Moment hierarchy for the transverse-field Ising antiferromagnet on the ruby lattice with the short diagonals of its hexagons, J = (1, 1, 1), h = 2

Spins 1/2 with Pauli matrices X, Y, Z sit on the infinite ruby lattice with the short diagonals of its hexagons. Its 2D cell has six sites (A1 to A6), and A2(1,0) is A2 shifted by (1,0) cells. Each cell's 18 bonds form three symmetry classes:
class 1, J₁ = 1: A1–A2(1,0), A1–A4(1,−1), A2–A4(0,−1), A3–A5(0,−1), A3–A6(1,−1), A5–A6(1,0) (making triangles)
class 2, J₂ = 1: A1–A3, A1–A5, A2–A3, A2–A6, A4–A5, A4–A6 (making hexagons)
class 3, J₃ = 1: A1–A2, A1–A4, A2–A4, A3–A5, A3–A6, A5–A6 (short diagonals, making triangles)
H = Σ J ZᵢZⱼ − h Σ Xᵢ counts each bond once, with h = 2. Bound the ground-state energy per site, e.

Bounds and proved ranges are rounded outwards (lower ends down, upper ends up). Gaps and percentages come from the printed numbers.

Let z₁, z₂, z₃ be the means of ⟨ZZ⟩ over each class and x that of ⟨X⟩ over the sites. Then e = z₁ + z₂ + z₃ − 2x. A site's X term anticommutes with its half of its bonds, of norm 3. Their squares add, so e ≥ −√(2² + 3²) ≥ −3.6056.

Any state bounds e from above. These repeat a unit along the given cell vectors, perhaps with commuting or disjoint gates on top, so that interval arithmetic can evaluate them on the infinite lattice.
optimized unit | repeated by | e ≤
six unentangled spins | (1,0) (0,1) | −2.1111
six spins with 18 commuting gates exp(−iθSᶻSᶻ), one a bond, in local axes | (1,0) (0,1) | −2.2472
two 12-site clusters | (2,−2) (1,1) | −2.2151
two 12-site clusters joined by eight 3-site gates | (2,−2) (1,1) | −2.2786

The matrix ⟨P†Q⟩ over any list of operators is positive semidefinite in every state. A ground state averaged over symmetries keeps its energy, so entries can be equated under translations and 12 point operations, and many vanish or coincide by spin symmetries and time reversal. Optimizing over the remaining entries, or moments, is a semidefinite program, whose dual certificate is verified in interval arithmetic. The list is centred on A1, with 1 included, and reach is the sum of an operator's sites' distances from the centre, in bonds. For example, with A1, A2(1,0), A3, A2 as sites 0 to 3, the matrix's real part includes
P \ Q | Z₀ | Z₁ | Z₂ | Z₃ | iY₀
Z₀ | 1 | z₁ | z₂ | z₃ | x
Z₁ | z₁ | 1 | ⟨Z₁Z₂⟩ | ⟨Z₁Z₃⟩ | 0
Z₂ | z₂ | ⟨Z₁Z₂⟩ | 1 | z₂ | 0
Z₃ | z₃ | ⟨Z₁Z₃⟩ | z₂ | 1 | 0
iY₀ | x | 0 | 0 | 0 | 1

rung | operators added (how many) | moments | e ≥ | relative gap to −2.2786 | uncertified z₁, z₂, z₃, x | seconds
1 | X, Y, Z to reach 1 (21); H's own bond strings to reach 1 (6) | 39 | −2.4169 | 6.1% | −0.29, −0.27, −0.27, 0.79 | <0.1
2 | X, Y, Z to reach 3 (141); H's own bond strings to reach 4 (46) | 466 | −2.3453 | 2.9% | −0.26, −0.25, −0.25, 0.80 | 0.4
3 | other Pauli strings on bonds to reach 2 (88) | 1373 | −2.3141 | 1.6% | −0.21, −0.20, −0.20, 0.85 | 2
4 | X, Y, Z to reach 4 (243); other Pauli strings on bonds to reach 4 (368) | 4363 | −2.3066 | 1.2% | −0.21, −0.20, −0.19, 0.86 | 46

Starting from rung 3's −2.3141, each group of operators is either dropped or extended by one shell, and the extensions' gains were used to choose rung 4:
operators | e ≥ if dropped | next reach (how many) | moments | e ≥ if extended
X, Y, Z | −2.3678 | 4 (243) | 1928 | −2.3123
H's own bond strings | −2.3193 | 5 (86) | 1694 | −2.3140
other Pauli strings on bonds | −2.3453 | 3 (248) | 2844 | −2.3085
Dropping X, Y, Z costs most, 0.0537 or 151% of that rung's gap. Of the extensions that were run, that of other Pauli strings on bonds gains most, 0.0056 or 16% of that rung's gap.

Rung 4 raises the −3.6056 found by hand to −2.3066, with a separate certificate that isn't printed. So −2.3066 ≤ e ≤ −2.2786, which is 0.1675 to 0.1955 below the unentangled state's −2.1111. Minimizing and maximizing a mean under rung 3 and e ≤ −2.2786 bounds it too.
symmetry-averaged mean | rung 4, uncertified | best trial state | proved range
z₁ | −0.206 | −0.165 | −0.286 to −0.112
z₂ | −0.196 | −0.166 | −0.290 to −0.095
z₃ | −0.193 | −0.163 | not run
x | 0.856 | 0.892 | 0.736 to 0.935
ZZ on A1–A6(1,0) (2 steps) | 0.106 | not run | −0.057 to 0.364
ZZ on A1–A3(1,0) (2 steps) | 0.026 | not run | −0.162 to 0.199
ZZ on A1–A6(2,−1) (3 steps) | −0.020 | not run | −0.390 to 0.362
ZZ on A1–A1(0,1) (3 steps) | −0.031 | not run | not run
ZZ on A1–A3(1,1) (4 steps) | 0.026 | not run | not run

At other values of h, rung 3 and a state with commuting gates, its repeating unit and angles chosen afresh for each row, give these bounds, beside the rung's uncertified means:
h | e ≥ | e ≤ | relative gap | z₁ | z₂ | z₃ | x | ZZ on A1–A6(1,0)
0.5 | −1.2538 | −1.2055 | 4.0% | −0.33 | −0.32 | −0.32 | 0.56 | 0.24
1 | −1.5572 | −1.4819 | 5.1% | −0.30 | −0.30 | −0.30 | 0.66 | 0.21
1.5 | −1.9116 | −1.8268 | 4.6% | −0.26 | −0.26 | −0.25 | 0.76 | 0.16
2.5 | −2.7528 | −2.7135 | 1.4% | −0.17 | −0.16 | −0.16 | 0.90 | 0.08
3 | −3.2127 | −3.1878 | 0.78% | −0.14 | −0.13 | −0.13 | 0.93 | 0.05
4 | −4.1631 | −4.1510 | 0.29% | −0.11 | −0.10 | −0.10 | 0.96 | 0.03